Three lower bounds compared for a quartic-plus-sextic potential on the line

(a) A particle on the line has H = −d²/dx² + V with V = x⁶/2 + x⁴ (ħ²/2m = 1). E₀ is its lowest energy. Bound E₀ by a solvable potential, by a factorization and by Temple's inequality.
(b) As in (a), with V = 2x⁶ + x⁴.

Bounds are rounded outwards (lower ones down, upper ones up), and energy variances are rounded up. Gaps, percentages and ratios of misses come from the rounded numbers as printed.

(a) The ground state has no node, so work among even states. By symmetry all formulas are written for x > 0.

The harmonic potential V₀ = x² has levels eₙ = 4n + 1. Since
  V − V₀ + 1/4 = x⁶/2 + x⁴ − x² + 1/4 = (x² − 1/2)² + x⁶/2 ≥ 0
min–max gives E₀ ≥ 1 − 1/4 = 3/4.

For real W(x), integrating ‖ψ′ + Wψ‖² by parts gives H = A†A + U, with A = d/dx + W and U = V + W′ − W² (W(0) = 0 leaves no boundary term). As A†A ≥ 0, E₀ ≥ inf U, and a number lies under U if the difference can be written with no negative term. With W = bx³ + ax, U = (1/2 − b²)x⁶ + (1 − 2ab)x⁴ + (3b − a²)x² + a, and inf U is largest near a = 1.22 and b = 0.550. For W = 11x³/20 + 49x/40,
  W′ = 33x²/20 + 49/40 and W² = 121x⁶/400 + 539x⁴/400 + 2401x²/1600
  U = 79x⁶/400 − 139x⁴/400 + 239x²/1600 + 49/40
  U − 763/625 = (x² − 9/10)²(79x²/400 + 29/6000) + (19/6000)(x² − 3/10)² ≥ 0
so E₀ ≥ 763/625 = 1.2208.

Let E₁ be the next level in this sector. The harmonic potential V₀ = 4x² has levels eₙ = 2(4n + 1). Since
  V − V₀ + 21/8 = x⁶/2 + x⁴ − 4x² + 21/8 = (1/2)x²(x² − 1)² + 2(x² − 9/8)² + 3/32 ≥ 0
min–max gives E₁ ≥ 10 − 21/8 = 59/8. If E₁ ≥ ρ, then (H − E₀)(H − ρ) ≥ 0, so a state of mean energy η < ρ and variance σ² gives Temple's bounds η − σ²/(ρ − η) ≤ E₀ ≤ η.

For ψ = (1 + x²)φ with φ = e^(−3x²/2), (H − 1)ψ = (x⁸/2 + 3x⁶/2 − 8x⁴ + 5x²)φ. Averaging over the normalized φ², ⟨xⁿ⁺²⟩/⟨xⁿ⟩ = (n + 1)/6, so ⟨x²⟩ = 1/6, ⟨x⁴⟩ = 1/12, ⟨x⁶⟩ = 5/72, ⟨x⁸⟩ = 35/432, ⟨x¹⁰⟩ = 35/288, ⟨x¹²⟩ = 385/1728, ⟨x¹⁴⟩ = 5005/10368 and ⟨x¹⁶⟩ = 25025/20736. Then
  ‖ψ‖² = ⟨x⁴ + 2x² + 1⟩ = 1/12 + 1/3 + 1 = 17/12
  (ψ, (H − 1)ψ) = ⟨x¹⁰/2 + 2x⁸ − 13x⁶/2 − 3x⁴ + 5x²⟩ = 35/576 + 35/216 − 65/144 − 1/4 + 5/6 = 613/1728
  ‖(H − 1)ψ‖² = ⟨x¹⁶/4 + 3x¹⁴/2 − 23x¹²/4 − 19x¹⁰ + 79x⁸ − 80x⁶ + 25x⁴⟩ = 25025/82944 + 5005/6912 − 8855/6912 − 665/288 + 2765/432 − 50/9 + 25/12 = 30185/82944
so η = 1 + (613/1728)/(17/12) = 3061/2448 and σ² = (30185/82944)/(17/12) − (613/2448)² < 0.195. Thus E₀ ≥ 3061/2448 − 0.195/(59/8 − 3061/2448) > 1.2185.

So 1.2208 ≤ E₀ ≤ 1.2505, a gap of 2.4% of the zero-point energy. Numerically (uncertified) E₀ ≈ 1.24309. On the same scale the lower bounds 0.7500, 1.2208 and 1.2185 miss it by 40%, 1.8% and 2.0%, and the upper by 0.60%. Here the factorization comes 0.02459/0.02229 ≈ 1.1 times closer than Temple's inequality.

(b) The harmonic potential V₀ = x² has levels eₙ = 4n + 1. Since
  V − V₀ + 1/6 = 2x⁶ + x⁴ − x² + 1/6 = 2x²(x² − 1/4)² + 2(x² − 9/32)² + 13/1536 ≥ 0
min–max gives E₀ ≥ 1 − 1/6 = 5/6.

With W = kx³ + bx² + ax, U = (2 − k²)x⁶ − 2bkx⁵ + (−2ak − b² + 1)x⁴ − 2abx³ + (3k − a²)x² + 2bx + a, and inf U is largest near a = 1.56, b = −0.270 and k = 1.16. For W = 23x³/20 − 21x²/80 + 31x/20,
  W′ = 69x²/20 − 21x/40 + 31/20 and W² = 529x⁶/400 − 483x⁵/800 + 23257x⁴/6400 − 651x³/800 + 961x²/400
  U = 271x⁶/400 + 483x⁵/800 − 16857x⁴/6400 + 651x³/800 + 419x²/400 − 21x/40 + 31/20
  U − 297/200 = (x − 1/4)²[x(x − 7/8)²(271x/400 + 681/320) + (25613/25600)(x − 1)² + 2459x/102400 + 281/25600] + 253x/102400 + 73/40960 ≥ 0
so E₀ ≥ 297/200 = 1.485.

The harmonic potential V₀ = 9x² has levels eₙ = 3(4n + 1). Since
  V − V₀ + 49/8 = 2x⁶ + x⁴ − 9x² + 49/8 = (x² − 1)²(2x² + 3) + 2(x² − 5/4)² ≥ 0
min–max gives E₁ ≥ 15 − 49/8 = 71/8.

For ψ = φ = e^(−3x²/2), (H − 3)ψ = (2x⁶ + x⁴ − 9x²)φ. Averaging over the normalized φ², ⟨xⁿ⁺²⟩/⟨xⁿ⟩ = (n + 1)/6, so ⟨x²⟩ = 1/6, ⟨x⁴⟩ = 1/12, ⟨x⁶⟩ = 5/72, ⟨x⁸⟩ = 35/432, ⟨x¹⁰⟩ = 35/288 and ⟨x¹²⟩ = 385/1728. Then
  (ψ, (H − 3)ψ) = ⟨2x⁶ + x⁴ − 9x²⟩ = 5/36 + 1/12 − 3/2 = −23/18
  ‖(H − 3)ψ‖² = ⟨4x¹² + 4x¹⁰ − 35x⁸ − 18x⁶ + 81x⁴⟩ = 385/432 + 35/72 − 1225/432 − 5/4 + 27/4 = 97/24
so η = 3 − 23/18 = 31/18 and σ² = 97/24 − (23/18)² = 1561/648. Thus E₀ ≥ 31/18 − (1561/648)/(71/8 − 31/18) = 1427/1030 > 1.385.

So 1.485 ≤ E₀ ≤ 1.723, a gap of 16% of the zero-point energy. Numerically (uncertified) E₀ ≈ 1.5202. On the same scale the lower bounds 0.833, 1.485 and 1.385 miss it by 45%, 2.3% and 8.9%, and the upper by 13%. Here the factorization comes 0.1352/0.0352 ≈ 3.8 times closer than Temple's inequality.